What an optimal P, Q and G certificate looks like

Example 1: the molecule CH₃BrS (SMILES CSBr), in cc-pVDZ

The molecule CH₃BrS (SMILES CSBr). Its nuclei are fixed at these points, in Å:
C 0.782 2.003 0
S −0.734 1.006 0
Br 0.111 −0.993 0
H4 1.364 1.801 0.895
H5 1.364 1.801 −0.895
H6 0.445 3.036 0
We keep 20 electrons in 54 localized RHF/cc-pVDZ orbitals, and freeze 40 core electrons. Filled in Hartree–Fock: 1 = σ(C–S), 2 = σ(C–H4), 3 = σ(C–H5), 4 = σ(C–H6), 5 = s(S), 6 = pz(S), 7 = σ(S–Br), 8 = s(Br), 9 = p(Br), 10 = pz(Br). Empty: 11 = σ*(C–S), 12 = σ*(C–H4), 13 = σ*(C–H5), 14 = σ*(C–H6), 15 = σ*(S–Br). Outer (empty, and beyond the valence shells): 16–24 = s, px, py, pz, dxy, dyz, dz², dxz, dx²−y² on C; 25–33 = s, px, py, pz, dxy, dyz, dz², dxz, dx²−y² on S; 34–42 = s, px, py, pz, dxy, dyz, dz², dxz, dx²−y² on Br; 43–46 = s, px, py, pz on H4; 47–50 = s, px, py, pz on H5; 51–54 = s, px, py, pz on H6.

H is the Hamiltonian in these orbitals, defined by its integrals rounded to doubles, and E₀ is its lowest singlet energy, in this finite basis and not the continuum. Energies are in millihartree, measured from the Hartree–Fock energy, rounded to −3009.52649 hartree. Hartree–Fock means the solution that our iterations reach, which need not be the lowest. Bounds are proved, rounding errors included, and other numbers are only computed. The bounds are rounded outwards, and the windows between them come from the printed numbers. A solve can stop short of its optimum, usually by under 0.1 millihartree, so two solves of the same program can differ slightly.

A lower bound L comes from a semidefinite program that writes H − L as a sum of squares, plus terms that vanish at this electron number and spin. The P, Q and G conditions supply the squares O†O in which O is a sum of terms a_p a_q (P), of terms a†_p a†_q (Q), or of terms a†_p a_q and a constant (G).

An upper bound comes from a trial state, for which we try two or more choices of orbitals and starting point, suggested by a rough solve of a larger program that also has squares of cubic operators, and keep the most promising. Apart from the bound, we compute the state's second-order perturbation correction, from a random sample of its terms if there are too many to sum.

A selected-CI trial state of about 500,000 determinants in localized orbitals gives E₀ ≤ −412.6, and second-order perturbation theory would lower its energy by 25.5. P, Q and G give E₀ ≥ −595.8, so the window between the bounds is 183.2 wide.

Each condition splits into blocks by the spin of O. Singlet P has the terms b(p,q) = (a_p↑ a_q↓ + a_q↑ a_p↓)/√2 and b(p,p) = a_p↑ a_p↓, and singlet Q has their adjoints. Singlet G has e(p,q) = (a†_p↑ a_q↑ + a†_p↓ a_q↓)/√2. For a triplet block we show one spin component, which carries the weight of all three. Every term of G has its Hartree–Fock mean subtracted. A block's weight is the sum of its squared coefficients, its rank counts its orthogonal squares that weigh over 1 millihartree, and its slack is the mean of its squares in the trial state. The slacks add up to the window, apart from rounding. A spin multiplet of squares counts once in the rank, and in full in the weight.
block | rank | weight | slack
singlet P | 948 | 59000 | 27.32
triplet P | 781 | 130000 | 19.75
singlet Q | 28 | 2200 | 11.11
triplet Q | 2 | 78 | 0.62
singlet G | 424 | 75000 | 95.27
triplet G | 245 | 37000 | 29.01

Let Z be a block's Gram matrix, so that its squares sum to Σ Z_AB A†B over its terms A and B. A term's weight is Z_AA. Completing the square on A splits off Z_AA O†O, with O = Σ_B (Z_AB/Z_AA) B. The bound is tight only if O nearly annihilates the ground state. If Hartree–Fock dominates that state, O is built mostly of terms that annihilate Hartree–Fock, and uses the other terms X to cancel what correlation leaves. If X is nearly orthogonal to the rest of those, its best coefficient is about −Σ_B c_B ⟨X†B⟩/⟨X†X⟩, where the c_B are the coefficients of the terms that annihilate Hartree–Fock. Below, means are in the trial state, in thousandths.

Singlet P. Here are some of its heaviest terms.
term | orbitals | weight
b(52,52) | outer px(H6) | 490
b(53,53) | outer py(H6) | 490
b(54,54) | outer pz(H6) | 480
b(50,50) | outer pz(H5) | 480
b(45,45) | outer py(H4) | 470
b(48,48) | outer px(H5) | 460
b(44,44) | outer px(H4) | 460
b(46,44) | outer pz(H4) and outer px(H4) | 380

Complete the square on b(52,52). The largest term of O that doesn't annihilate Hartree–Fock is X = b(4,4), for σ(C–H6), with ⟨X†X⟩ = 978. The largest that do are these.
term B | orbitals | coefficient | ⟨B†B⟩ | ⟨X†B⟩
b(52,52) | outer px(H6) | 1.00 | 0.38 | −19
b(14,14) | σ*(C–H6) | 0.24 | 6.2 | −75
b(51,14) | outer s(H6) and σ*(C–H6) | 0.22 | 0.14 | −11
b(54,54) | outer pz(H6) | 0.22 | 0.41 | −19
b(53,53) | outer py(H6) | 0.21 | 0.20 | −14
b(51,4) | outer s(H6) and σ(C–H6) | −0.18 | 0.46 | 2
b(14,4) | σ*(C–H6) and σ(C–H6) | −0.17 | 4.8 | 1
These suggest −(−1.00·19 − 0.24·75 − 0.22·11 − 0.22·19 − 0.21·14 − 0.18·2 − 0.17·1)/978 = 0.048 for the coefficient of X, and the certificate has 0.069.
With only the terms that annihilate Hartree–Fock, ⟨O†O⟩ would be 3.1. With all its terms it is 0.30.

Complete the square on b(50,50). The largest term of O that doesn't annihilate Hartree–Fock is X = b(3,3), for σ(C–H5), with ⟨X†X⟩ = 978. The largest that do are these.
term B | orbitals | coefficient | ⟨B†B⟩ | ⟨X†B⟩
b(50,50) | outer pz(H5) | 1.00 | 0.24 | −15
b(47,13) | outer s(H5) and σ*(C–H5) | 0.26 | 0.15 | −11
b(13,13) | σ*(C–H5) | 0.26 | 6.2 | −75
b(50,13) | outer pz(H5) and σ*(C–H5) | 0.25 | 0.029 | −2
b(49,49) | outer py(H5) | 0.22 | 0.40 | −19
b(48,48) | outer px(H5) | 0.22 | 0.34 | −18
b(47,47) | outer s(H5) | 0.18 | 0.33 | −17
These suggest −(−1.00·15 − 0.26·11 − 0.26·75 − 0.25·2 − 0.22·19 − 0.22·18 − 0.18·17)/978 = 0.050 for the coefficient of X, and the certificate has 0.068.
With only the terms that annihilate Hartree–Fock, ⟨O†O⟩ would be 3.1. With all its terms it is 0.29.

Triplet P. Here are some of its heaviest terms.
term | orbitals | weight
a53↑ a4↑ | outer py(H6) and σ(C–H6) | 2600
a46↑ a2↑ | outer pz(H4) and σ(C–H4) | 2400
a44↑ a2↑ | outer px(H4) and σ(C–H4) | 2100
a54↑ a4↑ | outer pz(H6) and σ(C–H6) | 1900
a52↑ a4↑ | outer px(H6) and σ(C–H6) | 1900
a53↑ a52↑ | outer py(H6) and outer px(H6) | 830
a54↑ a53↑ | outer pz(H6) and outer py(H6) | 810
a50↑ a48↑ | outer pz(H5) and outer px(H5) | 800

Complete the square on a53↑ a4↑. Its largest terms are these.
term B | orbitals | coefficient | ⟨B†B⟩
a53↑ a4↑ | outer py(H6) and σ(C–H6) | 1.00 | 0.043
a14↑ a4↑ | σ*(C–H6) and σ(C–H6) | 0.10 | 1.7
a53↑ a51↑ | outer py(H6) and outer s(H6) | −0.10 | under 0.001
a51↑ a4↑ | outer s(H6) and σ(C–H6) | 0.09 | 0.085
a52↑ a4↑ | outer px(H6) and σ(C–H6) | −0.09 | 0.095
With only the terms that annihilate Hartree–Fock, ⟨O†O⟩ would be 0.02. With all its terms it is 0.02.

Complete the square on a52↑ a4↑. Its largest terms are these.
term B | orbitals | coefficient | ⟨B†B⟩
a52↑ a4↑ | outer px(H6) and σ(C–H6) | 1.00 | 0.095
a52↑ a14↑ | outer px(H6) and σ*(C–H6) | −0.15 | 0.036
a53↑ a4↑ | outer py(H6) and σ(C–H6) | −0.11 | 0.043
a53↑ a1↑ | outer py(H6) and σ(C–S) | 0.10 | 0.44
a52↑ a1↑ | outer px(H6) and σ(C–S) | −0.09 | 0.69
a52↑ a51↑ | outer px(H6) and outer s(H6) | −0.07 | 0.0026
a52↑ a7↑ | outer px(H6) and σ(S–Br) | 0.07 | 0.75
With only the terms that annihilate Hartree–Fock, ⟨O†O⟩ would be 0.03. With all its terms it is 0.03.

Singlet Q. Here are some of its heaviest terms.
term | orbitals | weight
b(8,8)† | s(Br) | 230
b(4,4)† | σ(C–H6) | 190
b(2,2)† | σ(C–H4) | 190
b(9,8)† | p(Br) and s(Br) | 150
b(10,8)† | pz(Br) and s(Br) | 140
b(7,7)† | σ(S–Br) | 140
b(1,1)† | σ(C–S) | 140
b(5,5)† | s(S) | 130

Complete the square on b(8,8)†. The largest term of O that doesn't annihilate Hartree–Fock is X = b(41,41)†, for outer dxz(Br), with ⟨X†X⟩ = 990. The largest that do are these.
term B | orbitals | coefficient | ⟨B†B⟩ | ⟨X†B⟩
b(8,8)† | s(Br) | 1.00 | 3.3 | −13
b(9,9)† | p(Br) | 0.42 | 6.5 | −30
b(10,10)† | pz(Br) | 0.40 | 6.8 | −35
b(7,7)† | σ(S–Br) | 0.13 | 11.4 | −4
b(15,7)† | σ*(S–Br) and σ(S–Br) | −0.11 | 16.4 | 0
b(8,7)† | s(Br) and σ(S–Br) | 0.06 | 2.5 | −1
b(34,8)† | outer s(Br) and s(Br) | −0.06 | 10.3 | 0
These suggest −(−1.00·13 − 0.42·30 − 0.40·35 − 0.13·4 − 0.06·1)/990 = 0.041 for the coefficient of X, and the certificate has 0.083.
With only the terms that annihilate Hartree–Fock, ⟨O†O⟩ would be 12.9. With all its terms it is 8.5.

Triplet Q. Here are some of its heaviest terms.
term | orbitals | weight
a†15↑ a†7↑ | σ*(S–Br) and σ(S–Br) | 52

Complete the square on a†15↑ a†7↑. The largest term of O that doesn't annihilate Hartree–Fock is X = a†33↑ a†15↑, for outer dx²−y²(S) and σ*(S–Br), with ⟨X†X⟩ = 970. The largest that do are these.
term B | orbitals | coefficient | ⟨B†B⟩ | ⟨X†B⟩
a†15↑ a†7↑ | σ*(S–Br) and σ(S–Br) | 1.00 | 10.2 | 5
a†11↑ a†1↑ | σ*(C–S) and σ(C–S) | −0.27 | 10.0 | 0
a†15↑ a†8↑ | σ*(S–Br) and s(Br) | −0.20 | 5.9 | −1
a†38↑ a†8↑ | outer dxy(Br) and s(Br) | 0.20 | 8.9 | 0
a†42↑ a†8↑ | outer dx²−y²(Br) and s(Br) | 0.16 | 8.9 | 0
a†40↑ a†8↑ | outer dz²(Br) and s(Br) | 0.15 | 9.2 | 0
a†15↑ a†5↑ | σ*(S–Br) and s(S) | −0.13 | 12.0 | −4
These suggest −(1.00·5 + 0.20·1 + 0.13·4)/970 = −0.006 for the coefficient of X, and the certificate has −0.012.
With only the terms that annihilate Hartree–Fock, ⟨O†O⟩ would be 11.6. With all its terms it is 11.6.

Singlet G. Here are some of its heaviest terms.
term | orbitals | weight
e(4,53) | outer py(H6) → σ(C–H6) | 1300
e(2,46) | outer pz(H4) → σ(C–H4) | 1300
e(3,48) | outer px(H5) → σ(C–H5) | 1100
e(2,45) | outer py(H4) → σ(C–H4) | 1000
e(4,54) | outer pz(H6) → σ(C–H6) | 1000
e(4,52) | outer px(H6) → σ(C–H6) | 1000
e(3,13) | σ*(C–H5) → σ(C–H5) | 560
e(4,14) | σ*(C–H6) → σ(C–H6) | 550

Complete the square on e(4,53). The largest term of O that doesn't annihilate Hartree–Fock is X = e(14,4), for σ(C–H6) → σ*(C–H6), with ⟨X†X⟩ = 984. The largest that do are these.
term B | orbitals | coefficient | ⟨B†B⟩ | ⟨X†B⟩
e(4,53) | outer py(H6) → σ(C–H6) | 1.00 | 0.52 | 2
e(4,51) | outer s(H6) → σ(C–H6) | 0.16 | 0.96 | −8
e(4,14) | σ*(C–H6) → σ(C–H6) | 0.15 | 9.6 | −75
e(51,53) | outer py(H6) → outer s(H6) | −0.15 | 0.55 | 0
e(53,53) | outer py(H6) | −0.10 | 0.68 | 0
e(14,51) | outer s(H6) → σ*(C–H6) | −0.09 | 0.92 | 1
e(1,52) | outer px(H6) → σ(C–S) | 0.09 | 0.14 | −7
These suggest −(1.00·2 − 0.16·8 − 0.15·75 − 0.09·1 − 0.09·7)/984 = 0.011 for the coefficient of X, and the certificate has 0.022.
With only the terms that annihilate Hartree–Fock, ⟨O†O⟩ would be 1.3. With all its terms it is 0.27.

Complete the square on e(2,45). The largest term of O that doesn't annihilate Hartree–Fock is X = e(45,2), for σ(C–H4) → outer py(H4), with ⟨X†X⟩ = 984. The largest that do are these.
term B | orbitals | coefficient | ⟨B†B⟩ | ⟨X†B⟩
e(2,45) | outer py(H4) → σ(C–H4) | 1.00 | 0.76 | −19
e(12,45) | outer py(H4) → σ*(C–H4) | −0.17 | 0.75 | 0
e(43,45) | outer py(H4) → outer s(H4) | −0.08 | 0.79 | 0
e(4,16) | outer s(C) → σ(C–H6) | 0.08 | 0.23 | −2
e(45,43) | outer s(H4) → outer py(H4) | 0.08 | 0.90 | 1
e(4,23) | outer dxz(C) → σ(C–H6) | 0.07 | 0.16 | −1
These suggest −(−1.00·19 − 0.08·2 + 0.08·1 − 0.07·1)/984 = 0.019 for the coefficient of X, and the certificate has 0.027.
With only the terms that annihilate Hartree–Fock, ⟨O†O⟩ would be 1.1. With all its terms it is 0.33.

Triplet G. Here are some of its heaviest terms.
term | orbitals | weight
a†4↓ a53↑ | outer py(H6) → σ(C–H6) | 1200
a†2↓ a46↑ | outer pz(H4) → σ(C–H4) | 1100
a†2↓ a44↑ | outer px(H4) → σ(C–H4) | 990
a†4↓ a54↑ | outer pz(H6) → σ(C–H6) | 880
a†2↓ a45↑ | outer py(H4) → σ(C–H4) | 870
a†4↓ a52↑ | outer px(H6) → σ(C–H6) | 850
a†4↓ a51↑ | outer s(H6) → σ(C–H6) | 310
a†2↓ a43↑ | outer s(H4) → σ(C–H4) | 310

Complete the square on a†4↓ a53↑. The largest term of O that doesn't annihilate Hartree–Fock is X = a†53↓ a4↑, for σ(C–H6) → outer py(H6), with ⟨X†X⟩ = 984. The largest that do are these.
term B | orbitals | coefficient | ⟨B†B⟩ | ⟨X†B⟩
a†4↓ a53↑ | outer py(H6) → σ(C–H6) | 1.00 | 0.37 | 14
a†4↓ a52↑ | outer px(H6) → σ(C–H6) | −0.08 | 0.61 | 2
a†1↓ a52↑ | outer px(H6) → σ(C–S) | 0.08 | 0.027 | 0
a†2↓ a54↑ | outer pz(H6) → σ(C–H4) | −0.08 | 0.031 | 0
a†3↓ a54↑ | outer pz(H6) → σ(C–H5) | 0.08 | 0.031 | 0
a†1↓ a20↑ | outer dxy(C) → σ(C–S) | 0.06 | 0.33 | 0
These suggest −(1.00·14 − 0.08·2)/984 = −0.014 for the coefficient of X, and the certificate has −0.016.
With only the terms that annihilate Hartree–Fock, ⟨O†O⟩ would be 0.34. With all its terms it is 0.07.

Complete the square on a†2↓ a46↑. The largest term of O that doesn't annihilate Hartree–Fock is X = a†46↓ a2↑, for σ(C–H4) → outer pz(H4), with ⟨X†X⟩ = 984. The largest that do are these.
term B | orbitals | coefficient | ⟨B†B⟩ | ⟨X†B⟩
a†2↓ a46↑ | outer pz(H4) → σ(C–H4) | 1.00 | 0.42 | 15
a†2↓ a44↑ | outer px(H4) → σ(C–H4) | 0.16 | 0.55 | −2
a†3↓ a23↑ | outer dxz(C) → σ(C–H5) | −0.09 | 0.30 | 0
a†1↓ a46↑ | outer pz(H4) → σ(C–S) | −0.08 | 0.020 | −1
a†4↓ a46↑ | outer pz(H4) → σ(C–H6) | −0.08 | 0.021 | −1
These suggest −(1.00·15 − 0.16·2 + 0.08·1 + 0.08·1)/984 = −0.015 for the coefficient of X, and the certificate has −0.017.
With only the terms that annihilate Hartree–Fock, ⟨O†O⟩ would be 0.39. With all its terms it is 0.07.

Example 2: silanethione with its Si–H4 bond stretched to 1.65 Å, in cc-pVDZ

The definitions and methods carry over from above, with every symbol now referring to this example.

Silanethione (H₂SSi, SMILES S=[SiH2]), with its Si–H4 bond stretched from 1.45 to 1.65 Å. Its nuclei are fixed at these points, in Å:
S 0.009 1.046 0
Si −0.017 −0.933 0
H3 −1.212 −1.762 0
H4 1.313 −1.908 0
We keep 12 electrons in 36 localized RHF/cc-pVDZ orbitals, and freeze 20 core electrons. Filled in Hartree–Fock: 1 = s(S), 2 = px(S), 3 = σ(S–Si), 4 = πz(S–Si), 5 = σ(Si–H3), 6 = σ(Si–H4). Empty: 7 = σ*(S–Si), 8 = πz*(S–Si), 9 = σ*(Si–H3), 10 = σ*(Si–H4). Outer (empty, and beyond the valence shells): 11–19 = s, px, py, pz, dxy, dyz, dz², dxz, dx²−y² on S; 20–28 = s, px, py, pz, dxy, dyz, dz², dxz, dx²−y² on Si; 29–32 = s, px, py, pz on H3; 33–36 = s, px, py, pz on H4.

Energies are in millihartree, measured from the Hartree–Fock energy, rounded to −687.61698 hartree.

A selected-CI trial state of about 1 million determinants in localized orbitals gives E₀ ≤ −260.0, and second-order perturbation theory would lower its energy by 4.8. P, Q and G give E₀ ≥ −342.6, so the window between the bounds is 82.6 wide.

block | rank | weight | slack
singlet P | 464 | 37000 | 14.39
triplet P | 377 | 74000 | 11.11
singlet Q | 12 | 900 | 4.45
triplet Q | 0 | under 1 | 0.00
singlet G | 175 | 38000 | 37.98
triplet G | 111 | 19000 | 14.57

Singlet P. Here are some of its heaviest terms.
term | orbitals | weight
b(36,36) | outer pz(H4) | 590
b(32,32) | outer pz(H3) | 540
b(34,34) | outer px(H4) | 540
b(31,31) | outer py(H3) | 520
b(30,30) | outer px(H3) | 520
b(36,34) | outer pz(H4) and outer px(H4) | 430
b(35,34) | outer py(H4) and outer px(H4) | 430
b(36,35) | outer pz(H4) and outer py(H4) | 430

Complete the square on b(36,36). The largest term of O that doesn't annihilate Hartree–Fock is X = b(6,6), for σ(Si–H4), with ⟨X†X⟩ = 969. The largest that do are these.
term B | orbitals | coefficient | ⟨B†B⟩ | ⟨X†B⟩
b(36,36) | outer pz(H4) | 1.00 | 0.60 | −23
b(33,10) | outer s(H4) and σ*(Si–H4) | 0.29 | 0.33 | −16
b(33,6) | outer s(H4) and σ(Si–H4) | −0.24 | 0.59 | −6
b(35,35) | outer py(H4) | 0.22 | 0.52 | −22
b(34,34) | outer px(H4) | 0.21 | 0.48 | −21
These suggest −(−1.00·23 − 0.29·16 + 0.24·6 − 0.22·22 − 0.21·21)/969 = 0.037 for the coefficient of X, and the certificate has 0.074.
With only the terms that annihilate Hartree–Fock, ⟨O†O⟩ would be 4.7. With all its terms it is 0.09.

Complete the square on b(36,34). Its largest terms are these.
term B | orbitals | coefficient | ⟨B†B⟩
b(36,34) | outer pz(H4) and outer px(H4) | 1.00 | under 0.001
b(36,10) | outer pz(H4) and σ*(Si–H4) | −0.08 | 0.0080
b(34,8) | outer px(H4) and πz*(S–Si) | −0.05 | 0.049
b(36,24) | outer pz(H4) and outer dxy(Si) | −0.04 | 0.0037
b(34,27) | outer px(H4) and outer dxz(Si) | −0.04 | 0.0018
b(33,25) | outer s(H4) and outer dyz(Si) | 0.03 | 0.0061
b(33,23) | outer s(H4) and outer pz(Si) | 0.03 | 0.017
b(36,9) | outer pz(H4) and σ*(Si–H3) | −0.03 | 0.011
With only the terms that annihilate Hartree–Fock, ⟨O†O⟩ would be 0.00. With all its terms it is 0.00.

Triplet P. Here are some of its heaviest terms.
term | orbitals | weight
a30↑ a5↑ | outer px(H3) and σ(Si–H3) | 2000
a34↑ a6↑ | outer px(H4) and σ(Si–H4) | 1900
a35↑ a6↑ | outer py(H4) and σ(Si–H4) | 1800
a31↑ a5↑ | outer py(H3) and σ(Si–H3) | 1800
a36↑ a6↑ | outer pz(H4) and σ(Si–H4) | 1700
a32↑ a5↑ | outer pz(H3) and σ(Si–H3) | 1700
a36↑ a35↑ | outer pz(H4) and outer py(H4) | 1100
a36↑ a34↑ | outer pz(H4) and outer px(H4) | 1100

Complete the square on a30↑ a5↑. Its largest terms are these.
term B | orbitals | coefficient | ⟨B†B⟩
a30↑ a5↑ | outer px(H3) and σ(Si–H3) | 1.00 | 0.12
a30↑ a9↑ | outer px(H3) and σ*(Si–H3) | −0.22 | 0.027
a30↑ a29↑ | outer px(H3) and outer s(H3) | −0.15 | under 0.001
a24↑ a5↑ | outer dxy(Si) and σ(Si–H3) | −0.14 | 2.8
a30↑ a2↑ | outer px(H3) and px(S) | 0.12 | 1.1
a31↑ a5↑ | outer py(H3) and σ(Si–H3) | 0.11 | 0.096
With only the terms that annihilate Hartree–Fock, ⟨O†O⟩ would be 0.02. With all its terms it is 0.02.

Complete the square on a32↑ a5↑. Its largest terms are these.
term B | orbitals | coefficient | ⟨B†B⟩
a32↑ a5↑ | outer pz(H3) and σ(Si–H3) | 1.00 | 0.076
a32↑ a9↑ | outer pz(H3) and σ*(Si–H3) | −0.32 | 0.026
a32↑ a29↑ | outer pz(H3) and outer s(H3) | −0.14 | 0.0010
a32↑ a6↑ | outer pz(H3) and σ(Si–H4) | −0.12 | 1.2
a32↑ a2↑ | outer pz(H3) and px(S) | 0.12 | 1.2
a32↑ a3↑ | outer pz(H3) and σ(S–Si) | −0.10 | 1.2
a32↑ a24↑ | outer pz(H3) and outer dxy(Si) | −0.08 | 0.0027
With only the terms that annihilate Hartree–Fock, ⟨O†O⟩ would be 0.01. With all its terms it is 0.01.

Singlet Q. Here are some of its heaviest terms.
term | orbitals | weight
b(5,5)† | σ(Si–H3) | 160
b(6,6)† | σ(Si–H4) | 130
b(3,3)† | σ(S–Si) | 120
b(1,1)† | s(S) | 120
b(2,1)† | px(S) and s(S) | 59
b(2,2)† | px(S) | 54
b(4,3)† | πz(S–Si) and σ(S–Si) | 49
b(3,2)† | σ(S–Si) and px(S) | 42

Complete the square on b(5,5)†. The largest term of O that doesn't annihilate Hartree–Fock is X = b(9,9)†, for σ*(Si–H3), with ⟨X†X⟩ = 979. The largest that do are these.
term B | orbitals | coefficient | ⟨B†B⟩ | ⟨X†B⟩
b(5,5)† | σ(Si–H3) | 1.00 | 15.0 | −74
b(5,2)† | σ(Si–H3) and px(S) | 0.08 | 1.1 | −12
b(9,5)† | σ*(Si–H3) and σ(Si–H3) | −0.06 | 13.9 | −5
b(9,6)† | σ*(Si–H3) and σ(Si–H4) | 0.05 | 24.0 | −2
b(9,3)† | σ*(Si–H3) and σ(S–Si) | 0.05 | 21.6 | −1
b(6,6)† | σ(Si–H4) | 0.05 | 18.5 | −12
These suggest −(−1.00·74 − 0.08·12 + 0.06·5 − 0.05·2 − 0.05·1 − 0.05·12)/979 = 0.077 for the coefficient of X, and the certificate has 0.103.
With only the terms that annihilate Hartree–Fock, ⟨O†O⟩ would be 16.2. With all its terms it is 4.1.

Singlet G. Here are some of its heaviest terms.
term | orbitals | weight
e(5,30) | outer px(H3) → σ(Si–H3) | 940
e(6,34) | outer px(H4) → σ(Si–H4) | 920
e(5,31) | outer py(H3) → σ(Si–H3) | 900
e(6,35) | outer py(H4) → σ(Si–H4) | 900
e(5,32) | outer pz(H3) → σ(Si–H3) | 850
e(1,11) | outer s(S) → s(S) | 410
e(2,12) | outer px(S) → px(S) | 350
e(1,13) | outer py(S) → s(S) | 340

Complete the square on e(5,30). The largest term of O that doesn't annihilate Hartree–Fock is X = e(30,5), for σ(Si–H3) → outer px(H3), with ⟨X†X⟩ = 979. The largest that do are these.
term B | orbitals | coefficient | ⟨B†B⟩ | ⟨X†B⟩
e(5,30) | outer px(H3) → σ(Si–H3) | 1.00 | 1.1 | −22
e(29,30) | outer px(H3) → outer s(H3) | −0.21 | 1.3 | 0
e(9,30) | outer px(H3) → σ*(Si–H3) | −0.20 | 1.1 | 0
e(30,30) | outer px(H3) | 0.14 | 1.7 | −4
e(30,29) | outer s(H3) → outer px(H3) | 0.14 | 1.6 | −1
e(5,29) | outer s(H3) → σ(Si–H3) | −0.11 | 1.4 | 11
These suggest −(−1.00·22 − 0.14·4 − 0.14·1 − 0.11·11)/979 = 0.024 for the coefficient of X, and the certificate has 0.028.
With only the terms that annihilate Hartree–Fock, ⟨O†O⟩ would be 1.5. With all its terms it is 0.16.

Complete the square on e(6,35). The largest term of O that doesn't annihilate Hartree–Fock is X = e(35,6), for σ(Si–H4) → outer py(H4), with ⟨X†X⟩ = 975. The largest that do are these.
term B | orbitals | coefficient | ⟨B†B⟩ | ⟨X†B⟩
e(6,35) | outer py(H4) → σ(Si–H4) | 1.00 | 0.93 | −22
e(10,35) | outer py(H4) → σ*(Si–H4) | −0.30 | 0.93 | 0
e(33,35) | outer py(H4) → outer s(H4) | −0.20 | 1.0 | 0
e(35,33) | outer s(H4) → outer py(H4) | 0.16 | 1.5 | −4
e(35,35) | outer py(H4) | 0.11 | 1.5 | −2
e(6,33) | outer s(H4) → σ(Si–H4) | −0.10 | 1.4 | 8
These suggest −(−1.00·22 − 0.16·4 − 0.11·2 − 0.10·8)/975 = 0.024 for the coefficient of X, and the certificate has 0.028.
With only the terms that annihilate Hartree–Fock, ⟨O†O⟩ would be 1.4. With all its terms it is 0.13.

Triplet G. Here are some of its heaviest terms.
term | orbitals | weight
a†5↓ a30↑ | outer px(H3) → σ(Si–H3) | 950
a†6↓ a34↑ | outer px(H4) → σ(Si–H4) | 840
a†5↓ a31↑ | outer py(H3) → σ(Si–H3) | 790
a†6↓ a35↑ | outer py(H4) → σ(Si–H4) | 750
a†5↓ a32↑ | outer pz(H3) → σ(Si–H3) | 700
a†6↓ a36↑ | outer pz(H4) → σ(Si–H4) | 660
a†6↓ a33↑ | outer s(H4) → σ(Si–H4) | 260
a†5↓ a29↑ | outer s(H3) → σ(Si–H3) | 250

Complete the square on a†5↓ a30↑. The largest term of O that doesn't annihilate Hartree–Fock is X = a†30↓ a5↑, for σ(Si–H3) → outer px(H3), with ⟨X†X⟩ = 979. The largest that do are these.
term B | orbitals | coefficient | ⟨B†B⟩ | ⟨X†B⟩
a†5↓ a30↑ | outer px(H3) → σ(Si–H3) | 1.00 | 0.93 | 22
a†5↓ a31↑ | outer py(H3) → σ(Si–H3) | 0.20 | 1.0 | −1
a†5↓ a24↑ | outer dxy(Si) → σ(Si–H3) | −0.12 | 0.43 | 7
a†2↓ a30↑ | outer px(H3) → px(S) | 0.10 | 0.040 | 2
a†3↓ a30↑ | outer px(H3) → σ(S–Si) | −0.08 | 0.033 | −2
a†5↓ a26↑ | outer dz²(Si) → σ(Si–H3) | 0.07 | 0.39 | −3
a†5↓ a21↑ | outer px(Si) → σ(Si–H3) | −0.06 | 0.35 | 7
a†6↓ a24↑ | outer dxy(Si) → σ(Si–H4) | 0.05 | 0.57 | −1
These suggest −(1.00·22 − 0.20·1 − 0.12·7 + 0.10·2 + 0.08·2 − 0.07·3 − 0.06·7 − 0.05·1)/979 = −0.021 for the coefficient of X, and the certificate has −0.023.
With only the terms that annihilate Hartree–Fock, ⟨O†O⟩ would be 0.78. With all its terms it is 0.04.

Complete the square on a†6↓ a36↑. The largest term of O that doesn't annihilate Hartree–Fock is X = a†36↓ a6↑, for σ(Si–H4) → outer pz(H4), with ⟨X†X⟩ = 975. The largest that do are these.
term B | orbitals | coefficient | ⟨B†B⟩ | ⟨X†B⟩
a†6↓ a36↑ | outer pz(H4) → σ(Si–H4) | 1.00 | 0.89 | 23
a†5↓ a36↑ | outer pz(H4) → σ(Si–H3) | −0.11 | 0.029 | −2
a†3↓ a36↑ | outer pz(H4) → σ(S–Si) | −0.10 | 0.024 | −2
a†10↓ a36↑ | outer pz(H4) → σ*(Si–H4) | 0.10 | 0.97 | 0
a†2↓ a36↑ | outer pz(H4) → px(S) | −0.10 | 0.031 | −3
a†6↓ a27↑ | outer dxz(Si) → σ(Si–H4) | −0.06 | 0.77 | 10
These suggest −(1.00·23 + 0.11·2 + 0.10·2 + 0.10·3 − 0.06·10)/975 = −0.024 for the coefficient of X, and the certificate has −0.024.
With only the terms that annihilate Hartree–Fock, ⟨O†O⟩ would be 0.82. With all its terms it is 0.04.